Bound states of a network with 13 attractive vertices and one lead

The wires are AB, BE, CF, EN, GI, HJ, KL, KN, LM of length 1; AD, BC, BD, EG, EJ, FH, IK of length 2. A half-infinite lead starts at C. A continuous ψ has the energy ∫ψ′² + Σαψ(vertex)², with α = −2 at A, C, D, E, F, G, H, I, J, K, L, M and N; α = 0 at B. Count the levels λ = −κ² below the continuum, and bound them.

Bounds on λ and κ are rounded outwards (lower ones down, upper ones up), and for the supersolution κ coth κℓ is rounded down and κ/sinh κℓ up. Percentages and factors come from the printed bounds, and are rounded up.

For given vertex values, named after the vertices, the least energy is approached with ψ linear on the wires and nearly constant on the leads:

−A²/2 + 3B² − C²/2 − D² + E² − F²/2 − G²/2 − H²/2 − I²/2 − J²/2 + K²/2 − M² − 2AB − AD − BC − BD − 2BE − 2CF − EG − EJ − 2EN − FH − 2GI − 2HJ − IK − 2KL − 2KN − 2LM
= −(M + L)² + (L − K)² − (1/2)(A + 2B + D)² − (1/2)(D − B)² + (11/2)(B − C/11 − 2E/11)² − (6/11)(C + E/6 + 11F/6)² + (4/3)(F + E/8 − 3H/8)² − (1/2)(G + E + 2I)² − (11/16)(H − E/11 + 16J/11)² + (21/22)(J − 13E/21)² + (20/21)(E + 21I/20 − 21N/20)² + (9/20)(I − 10K/9 + 7N/3)² − (19/18)(K − 3N/19)² − (66/19)N².

With eight negative squares, there are exactly eight negative levels.

Cutting every wire at its midpoint lowers all levels, and forcing ψ = 0 at a vertex's neighbours raises the lowest. Either way, each attractive vertex is left at the centre of a star, whose κ solves one equation.

vertex | cut star | pinned star
A, F, G, H, I, J | κ[tanh(κ/2) + tanh(κ)] = 2, κ ≤ 1.362 | κ[coth(κ) + coth(2κ)] = 2, κ ≥ 0.742
C | κ[1 + tanh(κ/2) + tanh(κ)] = 2, κ ≤ 0.926 | κ[1 + coth(κ) + coth(2κ)] = 2, κ ≥ 0.368
D | κ[2 tanh(κ)] = 2, κ ≤ 1.2 | κ[2 coth(2κ)] = 2, κ ≥ 0.957
E | κ[2 tanh(κ/2) + 2 tanh(κ)] = 2, κ ≤ 0.888 | unbound: Σ1/ℓ = 3 ≥ 2
K | κ[2 tanh(κ/2) + tanh(κ)] = 2, κ ≤ 1.107 | unbound: Σ1/ℓ = 5/2 ≥ 2
L, N | κ[2 tanh(κ/2)] = 2, κ ≤ 1.544 | unbound: Σ1/ℓ = 2 ≥ 2
M | κ[tanh(κ/2)] = 2, κ ≤ 2.4 | κ[coth(κ)] = 2, κ ≥ 1.91

So −5.76 ≤ λ₁ ≤ −3.64.

For given vertex values, the least energy plus κ²∫ψ² is a quadratic form. Its matrix Q has the diagonal α + κ×(leads) + Σκ coth κℓ and the off-diagonals −κ/sinh κℓ. At κ = 2.07, (κ coth κℓ, κ/sinh κℓ) is (2.136, 0.531) for ℓ = 1; (2.071, 0.066) for ℓ = 2. Rounded down and applied to (1, 1, 1, 1, 1, 1, 1, 1, 1, 1, 1, 5, 20, 1), Q gives

A: 2.207×1 − 0.531×1 − 0.066×1 = 1.61
B: 8.414×1 − 0.531×(1 + 1) − 0.066×(1 + 1) = 7.22
C: 4.277×1 − 0.066×1 − 0.531×1 = 3.68
D: 2.142×1 − 0.066×(1 + 1) = 2.01
E: 6.414×1 − 0.531×(1 + 1) − 0.066×(1 + 1) = 5.22
F: 2.207×1 − 0.531×1 − 0.066×1 = 1.61
G: 2.207×1 − 0.066×1 − 0.531×1 = 1.61
H: 2.207×1 − 0.066×1 − 0.531×1 = 1.61
I: 2.207×1 − 0.531×1 − 0.066×1 = 1.61
J: 2.207×1 − 0.066×1 − 0.531×1 = 1.61
K: 4.343×1 − 0.066×1 − 0.531×(5 + 1) = 1.091
L: 2.272×5 − 0.531×(1 + 20) = 0.209
M: 0.136×20 − 0.531×5 = 0.065
N: 2.272×1 − 0.531×(1 + 1) = 1.21

Such a positive vector with no negative row (a supersolution) makes Q positive semidefinite, so λ₁ ≥ −4.2849. In general Q has one negative pivot for each level below −κ². Take the pivots from A to N.

At κ = 2.062 they are 2.19, 8.26, 4.25, 2.12, 6.35, 2.13, 2.19, 2.19, 2.06, 2.06, 4.32, 2.19, 0.00023, 1.05, and at 2.061 the negative one is M's −0.00092, so −4.2519 ≤ λ₁ ≤ −4.2477.
At κ = 1.296 they are 0.816, 4.91, 2.10, 0.545, 3.51, 0.537, 0.806, 0.745, 0.087, 0.015, 1.85, 0.693, −1.34, 0.110, and at 1.295 the negative ones are M's −1.4 and N's −0.042, so −1.6797 ≤ λ₂ ≤ −1.6770.
At κ = 1.283 they are 0.795, 4.84, 2.07, 0.515, 3.46, 0.508, 0.783, 0.717, 0.037, −0.048, 1.31, 0.539, −1.60, 0.0087, and at 1.282 the negative ones are J's −0.054, M's −1.7 and N's −0.16, so −1.6461 ≤ λ₃ ≤ −1.6435.
At κ = 1.102 they are 0.505, 3.67, 1.59, 0.023, 1.86, 0.040, 0.458, −1.07, −0.910, 1.38, 1.95, 0.403, −2.31, 0.029, and at 1.101 the negative ones are H's −2.3, I's −0.92, M's −2.3 and N's −0.012, so −1.2145 ≤ λ₄ ≤ −1.2122.
At κ = 1.062 they are 0.443, 3.32, 1.49, −0.133, 2.94, −0.017, 0.421, 4.26, −1.21, 0.253, 1.85, 0.324, −2.79, 0.0044, and at 1.061 the negative ones are D's −0.14, F's −0.020, I's −1.2, M's −2.8 and N's −0.00073, so −1.1279 ≤ λ₅ ≤ −1.1257.
At κ = 1.042 they are 0.413, 3.12, 1.43, −0.226, 2.81, −0.072, 0.388, 1.37, −1.40, −0.123, 1.80, 0.285, −3.14, 0.0018, and at 1.041 the negative ones are D's −0.23, F's −0.075, I's −1.4, J's −0.14, M's −3.2 and N's −0.0056, so −1.0858 ≤ λ₆ ≤ −1.0836.
At κ = 0.61 they are −0.152, 9.50, 0.441, 0.020, −0.611, 2.67, −0.515, −0.141, 2.42, 1.96, 0.795, −0.871, 0.137, −4.43, and at 0.609 the negative ones are A's −0.15, E's −0.90, G's −0.60, H's −0.15, L's −1.1, M's −0.078 and N's −1.0, so −0.3721 ≤ λ₇ ≤ −0.3708.
At κ = 0.337 they are −0.389, 5.70, −0.090, −0.350, 1.14, 11.0, −0.587, −0.408, 1.25, 1.68, 0.465, −2.00, −0.480, 0.0022, and at 0.336 the negative ones are A's −0.39, C's −0.091, D's −0.35, G's −0.59, H's −0.41, L's −2.0, M's −0.48 and N's −0.011, so −0.11357 ≤ λ₈ ≤ −0.11289.

Against those upper bounds, κ² of the deepest cut stars overstates the binding energies by at most 36%, 43%, 46%, 54%, 65%, 72%, a factor of 5.1 and a factor of 17, and the supersolution, with κ set just above the numerical ground state's, overstates the first by at most 0.88%.

With R the inverse of the zero-energy form's matrix, changing one α by −1/Rᵥᵥ makes that form singular, and a level passes through zero.

vertex | α | Rᵥᵥ | the count becomes
A | −2 | −61/22 | 7 for α ≥ −100/61 ≈ −1.64
B | 0 | 3/22 | 9 for α < −22/3
C | −2 | 15/22 | 9 for α < −52/15 ≈ −3.47
D | −2 | −41/22 | 7 for α ≥ −60/41 ≈ −1.46
E | −2 | −21/22 | 7 for α ≥ −20/21 ≈ −0.952
F | −2 | 15/22 | 9 for α < −52/15 ≈ −3.47
G | −2 | −19/66 | 7 for α ≥ 28/19 ≈ 1.47
H | −2 | 3/22 | 9 for α < −28/3
I | −2 | −19/66 | 7 for α ≥ 28/19 ≈ 1.47
J | −2 | 15/22 | 9 for α < −52/15 ≈ −3.47
K | −2 | −21/22 | 7 for α ≥ −20/21 ≈ −0.952
L | −2 | 1/22 | 9 for α < −24
M | −2 | −21/22 | 7 for α ≥ −20/21 ≈ −0.952
N | −2 | −19/66 | 7 for α ≥ 28/19 ≈ 1.47